Cutting planes from counting electrons and coupling spins: 7 electrons in 7 orbitals of Ti(CO)₆⁺ with its Ti–C2, Ti–C4, Ti–C6, Ti–C8, Ti–C10 and Ti–C12 bonds stretched to 2.60 Å

Ti(CO)₆⁺, octahedral at the metal, with its Ti–C2, Ti–C4, Ti–C6, Ti–C8, Ti–C10 and Ti–C12 bonds stretched from 1.97 to 2.60 Å. Bond lengths in Å: C10–O11, C12–O13 1.15. We keep 7 electrons in 7 delocalized ROHF/6-31G orbitals of the doublet, named by their main parts, and freeze the other 98. Filled in the mean field: 1 = πy(C10–O11) − πy(C12–O13), 2 = πy(C10–O11) + πy(C12–O13), 3 = dxy(Ti). Half filled: 4 = dyz(Ti). Empty: 5 = πy*(C10–O11) + πy*(C12–O13), 6 = πy*(C10–O11) − πy*(C12–O13), 7 = dxz(Ti).

H = Σ h_pq E_pq + ½ Σ (pq|rs)(E_pq E_rs − δ_qr E_ps), where E_pq = a_p†a_q + b_p†b_q, and a and b annihilate up and down electrons. Our bounds are for this finite model, defined by these rounded integrals, with h_pq = h_qp, (pq|rs) = (qp|rs) = (rs|pq) and all others zero. All energies are in millihartree.
h11 = −2047, h22 = −2047, h33 = −1958, h44 = −2008, h55 = −1622, h66 = −1644, h77 = −2070, h13 = −5, h16 = 35, h25 = 34, h36 = −84
(11|11) = 352, (11|22) = 353, (11|33) = 164, (11|44) = 149, (11|55) = 303, (11|66) = 294, (11|77) = 156, (22|22) = 354, (22|33) = 163, (22|44) = 148, (22|55) = 303, (22|66) = 294, (22|77) = 155, (33|33) = 464, (33|44) = 476, (33|55) = 193, (33|66) = 223, (33|77) = 502, (44|44) = 575, (44|55) = 178, (44|66) = 211, (44|77) = 563, (55|55) = 331, (55|66) = 323, (55|77) = 188, (66|66) = 319, (66|77) = 223, (77|77) = 646
(12|12) = 276, (13|13) = 7, (15|15) = 74, (16|16) = 69, (23|23) = 7, (25|25) = 75, (26|26) = 68, (34|34) = 18, (35|35) = 15, (36|36) = 36, (37|37) = 19, (46|46) = 2, (47|47) = 23, (56|56) = 222, (67|67) = 2
(11|13) = 24, (11|16) = −51, (11|25) = −56, (11|36) = −35, (22|13) = 25, (22|16) = −52, (22|25) = −56, (22|36) = −35, (33|13) = −19, (33|16) = 18, (33|25) = 23, (33|36) = 89, (44|13) = −20, (44|16) = 18, (44|25) = 23, (44|36) = 98, (55|13) = 4, (55|16) = 16, (55|25) = 14, (55|36) = −30, (66|13) = 1, (66|16) = 18, (66|25) = 17, (66|36) = −18, (77|13) = −22, (77|16) = 21, (77|25) = 26, (77|36) = 104
(12|15) = −61, (12|23) = 29, (12|26) = −57, (12|35) = −56, (12|56) = 211, (13|16) = −20, (13|25) = −22, (13|36) = −8, (14|34) = −1, (15|23) = −21, (15|26) = 71, (15|35) = 2, (15|56) = 8, (16|25) = 72, (16|36) = 5, (17|37) = −1, (23|26) = −20, (23|35) = −3, (23|56) = 10, (25|36) = 7, (26|35) = 1, (26|56) = 9, (34|46) = 6, (35|56) = −55, (37|67) = 6

How far can a lower bound on the energy E of the lowest doublet be raised by linear inequalities that can be derived by hand, with no new matrix conditions? The variational 2-RDM (two-electron reduced density matrix) lower bound, or bootstrap, is a semidefinite program. Its unknowns are the one- and two-body moments (expectation values), and it minimizes ⟨H⟩ under conditions that the true state meets. The moments that it finds, the minimizer, need not be those of any state. They can be taken real, and averaged over spin rotations and the changes of orbitals' signs that leave H unchanged. For an open shell, averaging over rotations makes the program smaller but the bound weaker. We start with the sum rules ⟨N⟩ = 7, ⟨E_pq N⟩ = 7⟨E_pq⟩ and ⟨S²⟩ = ¾, and with ⟨O†O⟩ ≥ 0 for every O that removes two electrons (the P condition), adds two (Q) or moves one (G). At each step we try several further conditions, and keep the cheapest that gains at least two thirds as much as the best.

For orbital 1, say, α1 = a1†a1, β1 = b1†b1, α1′ = 1 − α1, n1 = E11, m1 = 2 − n1, q1 = n1 − 1, S1 is its spin, and s1 and d1 project on single and double occupation. A configuration lists the number of electrons in each orbital. The upper bound comes from a trial state, here the lowest doublet eigenvector, at −9322.106. Its main configurations, with their weights rounded down, are 2221000 91.2%, 2201002 3.8%, 1121110 1.9%, 0221200 0.55%, 2021200 0.54%, 2021020 0.43%. Numbers are computed in floating point unless they are called proved. Proved bounds are rounded outwards. Unproved energies and gains can be off by 1 in their last digit, as we round them so that they add up. Working uses the printed numbers, an expectation value given without working uses the unrounded moments, and a 0 may be a small number rounded.

Step 1. P, Q and G give −9340.653, which leaves a gap of 18.547. We show a few of the moments, rounded, in units of 10⁻³. We mostly pick ones that differ a lot from the trial state's, or that a test below depends on.
moment | meaning | trial state | minimizer
d6 | orbital 6 doubly occupied | 11 | 33
m3 | holes in dxy(Ti) | 85 | 496
n7 | electrons in dxz(Ti) | 81 | 405
S4·S5 | spin correlation of dyz(Ti) and orbital 5 | 0 | −82
S4·S6 | spin correlation of dyz(Ti) and orbital 6 | 0 | −68
S5·S7 | spin correlation of orbital 5 and dxz(Ti) | 0 | −70
E63 | an electron from dxy(Ti) to orbital 6 | 3 | −99
Against the trial state, the minimizer changes the terms of H that move no electrons by +9.61. Among the others, it saves most on moving an electron from dxy(Ti) to orbital 6 (−21.42).

To find the numbered tests, we scan thousands of simple inequalities at the minimizer, and pick a few that it breaks, favouring short ones with a large estimated gain.

(1) W = 3 S4·S5 + 2 S5·S7 vanishes unless orbital 5 has an unpaired electron. If only orbital 4 has one too, W ≥ −9/4, and if only 7 has, W ≥ −3/2. If both have, W is 5/4 in the quartet and −5/4 ± ½√7 in the doublets. So, rounding down, W ≥ −(21/8) s5.
⟨(21/8) s5 + 3 S4·S5 + 2 S5·S7⟩ = (21/8)(84) + 3(−82) + 2(−70) = −165.5, which is impossible. The trial state gives 61. Mixing in 165.5/226.5 ≈ 73% of the trial state would repair it, so alone it can close at most that much of the gap.

(2) While orbital 5 holds one electron, the other orbitals have spin 0 or 1, to make ½ in all. Then S5·S = ½(S² + S5² − (S − S5)²) is ¾ or −¼. So S5·S ≥ −¼ s5.
⟨S5·S⟩ = ⟨¾ s5 + S1·S5 + S2·S5 + S3·S5 + S4·S5 + S5·S6 + S5·S7⟩ = ¾(84) + 10 + 2 + (−56) + (−82) + 0 + (−70) = −133
⟨¼ s5 + S5·S⟩ = ¼(84) + (−133) = −112, which is impossible. The trial state gives 5.7.

(3) The spin of dyz(Ti) can couple to orbital 6 only while that holds one electron, and S4·S6 is −¾ in a singlet and ¼ in a triplet. So S4·S6 ≥ −¾ s6.
⟨¾ s6 + S4·S6⟩ = ¾(41) + (−68) ≈ −37, which is impossible. The trial state gives 17.8. So alone it can close at most 37/54.8 ≈ 68% of the gap.

A condition's cost is its number of Lagrange multipliers: one for an equation or inequality, and r(r + 1)/2 for each spin block with r rows, which makes 3724 for P, Q and G. Its gain is the rise in the bound when we add it and solve again.
condition | cost | gain
(1) alone | 1 | 0.759
(2) alone | 1 | 2.712
(3) alone | 1 | 0.365
(2) for every choice of orbitals | 7 | 7.106
(3) for every choice of orbitals | 42 | 1.111
(1) for every choice of orbitals | 210 | 2.954
We keep (2) for every choice of orbitals, and the gap falls to 11.441.

Step 2. The unit is now 10⁻⁴.
moment | meaning | trial state | minimizer
m3 | holes in dxy(Ti) | 854 | 2738
m3n7 | holes in dxy(Ti) times electrons in dxz(Ti) | 1612 | 4146
S4·S7 | spin correlation of dyz(Ti) and dxz(Ti) | 0 | 420
E63 | an electron from dxy(Ti) to orbital 6 | 33 | −643
E43² | a pair from dxy(Ti) to dyz(Ti) | 0 | −423

(4) An orbital that is empty or doubly occupied acts as a spin ½ (Anderson's pseudospin), which adding a pair flips. W = ¼[(n3 − 1)(n4 − 1) − (E34² + E43²)] is a product of the pseudospins of dxy(Ti) and dyz(Ti). It is ¼ or −¾ if neither is singly occupied, and otherwise 0. So W ≤ ¼(1 − s4).
⟨¼(1 − s4) − W⟩ = ⟨¼ − ¼ q4 − ¼ s4 + ¼ m3q4 + ½ E43²⟩ = 2500 − ¼(−67) − ¼(9674) + ¼(−697) + ½(−423) = −287.5, which is impossible. The trial state gives 0.

(5) The spin of dyz(Ti) can couple to dxz(Ti) only while that holds one electron. So S4·S7 ≤ ¼ s7.
⟨¼ s7 − S4·S7⟩ = ¼(1088) − 420 = −148, which is impossible. The trial state gives 0.

(6) X = α4 + β4 + α7 + β7 − β3′ − 1 takes integer values, so X(X − 1) ≥ 0.
⟨½X(X − 1)⟩ = ⟨1 + 2 β3′ − α4 − β4 − α7 − β7 − β3′α4 − β3′β4 − β3′α7 − β3′β7 + α4β4 + α4α7 + β4α7 + α4β7 + β4β7 + α7β7⟩ = 10000 + 2(1369) − 4967 − 4967 − 1245 − 1245 − 414 − 606 − 1025 − 1048 + 130 + 561 + 280 + 280 + 561 + 701 = −266, which is impossible. The trial state gives 25.4.

A triangle inequality says that the probabilities of an occupation pattern on three spin orbitals and of its opposite have a nonnegative sum.
condition | cost | gain
(4) alone | 1 | 0.351
(5) alone | 1 | 0.142
(6) alone | 1 | 1.328
(4) for every choice of orbitals | 42 | 0.351
(5) for every choice of orbitals | 42 | 0.142
(3) for every choice of orbitals | 42 | 0.000
(6) for every choice of orbitals | 105 | 1.341
(1) for every choice of orbitals | 210 | 0.000
all triangle inequalities | 728 | 0.154
The last addition has cut the gain of (3) for every choice of orbitals from 1.111 to 0.000. We keep (6) alone, and the gap falls to 10.113.

Step 3.
moment | meaning | trial state | minimizer
m3 | holes in dxy(Ti) | 854 | 2281
q4n7 | excess electrons in dyz(Ti) times electrons in dxz(Ti) | 0 | −435
S2·S4 | spin correlation of orbital 2 and dyz(Ti) | 0 | −278
S4·S6 | spin correlation of dyz(Ti) and orbital 6 | −3 | −475
E63 | an electron from dxy(Ti) to orbital 6 | 33 | −550

(7) Let T = S1 + S2, the spin of orbitals 1 and 2, and R = S − T. They must couple to spin ½, so T·S = ½(S² + T² − R²) is 0 if T² = 0, and otherwise has these ranges: T² = ¾, −¼ to ¾; T² = 2, −½ to 1. So T² + 3 T·S ≥ 0.
⟨T²⟩ = ⟨¾ s1 + ¾ s2 + 2 S1·S2⟩ = ¾(321) + ¾(333) + 2(−136) = 218.5
⟨T·R⟩ = ⟨S1·S3 + S1·S4 + S1·S5 + S1·S6 + S1·S7 + S2·S3 + S2·S4 + S2·S5 + S2·S6 + S2·S7⟩ = −102 + (−84) + 37 + (−3) + (−34) + (−11) + (−278) + (−26) + 27 + 90 = −384
With T·S = T² + T·R, ⟨T² + 3 T·S⟩ = ⟨4 T² + 3 T·R⟩ = 4(218.5) + 3(−384) = −278, which is impossible. The trial state gives 37.

(8) W = 2 S4·S6 + S3·S6 vanishes unless orbital 6 has an unpaired electron. If only orbital 4 has one too, W ≥ −3/2, and if only 3 has, W ≥ −¾. If both have, W is ¾ in the quartet and −¾ ± ½√3 in the doublets. So, rounding down, W ≥ −(13/8) s6.
⟨(13/8) s6 + 2 S4·S6 + S3·S6⟩ = (13/8)(515) + 2(−475) + (−98) ≈ −211, which is impossible. The trial state gives 388. So alone it can close at most 211/599 ≈ 35% of the gap.

(9) X = α4 + β4 + α7 − 1 takes integer values, so X(X − 1) ≥ 0.
⟨½X(X − 1)⟩ = ⟨1 − α4 − β4 − α7 + α4β4 + α4α7 + β4α7⟩ = 10000 − 4985 − 4985 − 928 + 45 + 474 + 237 = −142, which is impossible. The trial state gives 0.

condition | cost | gain
(7) alone | 1 | 0.236
(8) alone | 1 | 0.120
(9) alone | 1 | 0.096
(4) alone | 1 | 0.161
(7), (8) and (9) | 3 | 0.464
(7) for every choice of orbitals | 21 | 0.236
(9) for every choice of orbitals | 42 | 0.123
(4) for every choice of orbitals | 42 | 0.161
(8) for every choice of orbitals | 210 | 0.120
We keep (7), (8) and (9), and the gap falls to 9.649.

Step 4.
moment | meaning | trial state | minimizer
m3 | holes in dxy(Ti) | 854 | 2072
n7 | electrons in dxz(Ti) | 808 | 1867
m3n6 | holes in dxy(Ti) times electrons in orbital 6 | 117 | 1529
n5n6 | electrons in orbital 5 times electrons in orbital 6 | 227 | 983
E63 | an electron from dxy(Ti) to orbital 6 | 33 | −555
Against the trial state, the minimizer changes the terms of H that move no electrons by +10.16. Among the others, it saves most on moving an electron from dxy(Ti) to orbital 6 (−13.45), then a pair from dxy(Ti) to orbital 6 (−4.05).

(10) W = ¼[(n5 − 1)(n6 − 1) + (E56² + E65²)] is a product of the pseudospins of orbitals 5 and 6. It is ¼ or −¾ if neither is singly occupied, and otherwise 0. So W ≤ ¼(1 − s5).
⟨¼(1 − s5) − W⟩ = ⟨¼ n6 + ½ d5 − ¼ n5n6 − ½ E65²⟩ = ¼(876) + ½(162) − ¼(983) − ½(230) ≈ −61, which is impossible. The trial state gives 15.6. So alone it can close at most 61/76.6 ≈ 80% of the gap.

(11) X = α1′ + α2′ + α3′ − α6 − β6 takes integer values, so X(X − 1) ≥ 0.
⟨½X(X − 1)⟩ = ⟨α6 + β6 + α1′α2′ + α1′α3′ − α1′α6 − α1′β6 + α2′α3′ − α2′α6 − α2′β6 − α3′α6 − α3′β6 + α6β6⟩ = 438 + 438 + 125 + 134 − 237 − 218 + 178 − 215 − 220 − 427 − 337 + 196 = −145, which is impossible. The trial state gives 126. So alone it can close at most 145/271 ≈ 54% of the gap.

condition | cost | gain
(10) alone | 1 | 0.043
(11) alone | 1 | 0.042
(4) alone | 1 | 0.100
(10) and (11) | 2 | 0.050
(10) for every choice of orbitals | 42 | 0.078
(4) for every choice of orbitals | 42 | 0.101
We keep (4) alone, and the gap falls to 9.549.

In one more step we solve with 6 conditions, but the one that we would keep narrows the gap by under 1%. We stop without it.

Erdahl's T1 condition is ⟨O†O + OO†⟩ ≥ 0 for any sum O of products of three annihilators. The three-body terms cancel. T2 is like T1, but for products of a creator followed by two annihilators. T2′ extends T2 by letting each of its two squares add its own single annihilators, on any of the same orbitals, to O.
These four additions cost 12, and close 49% of the gap. Leaving out each addition in turn would lose 4.728, 1.108, 0.403 and 0.100. For comparison, P, Q and G would leave 4.031 with all of T1 at a cost of 6958, or 1.154 with all of T2′ at a cost of 74781. On top of all of T2′, our inequalities would still gain 0.138, so it doesn't imply them all.

For the member of the multiplet with Sz = S, which S₊ annihilates, instead of the average over rotations, P, Q and G alone would cost 10675 and leave an energy gap of 7.421.

For the conditions that we kept, the Lagrange multipliers write H as a constant plus terms with nonnegative expectation values (a sum-of-squares certificate, too long to print). Rounding them and the trial state, checking in exact arithmetic and rounding the result outwards proves −9331.655 ≤ E ≤ −9322.105.
Evaluating the certificate in the trial state shows where the remaining gap is, rounded so as to add up: 3.856 in P, 0.659 in Q, 4.002 in G, 0.416 in (2) for every choice of orbitals, 0.205 in (6) and 0.411 in (7), (8) and (9). The other condition has under 0.001.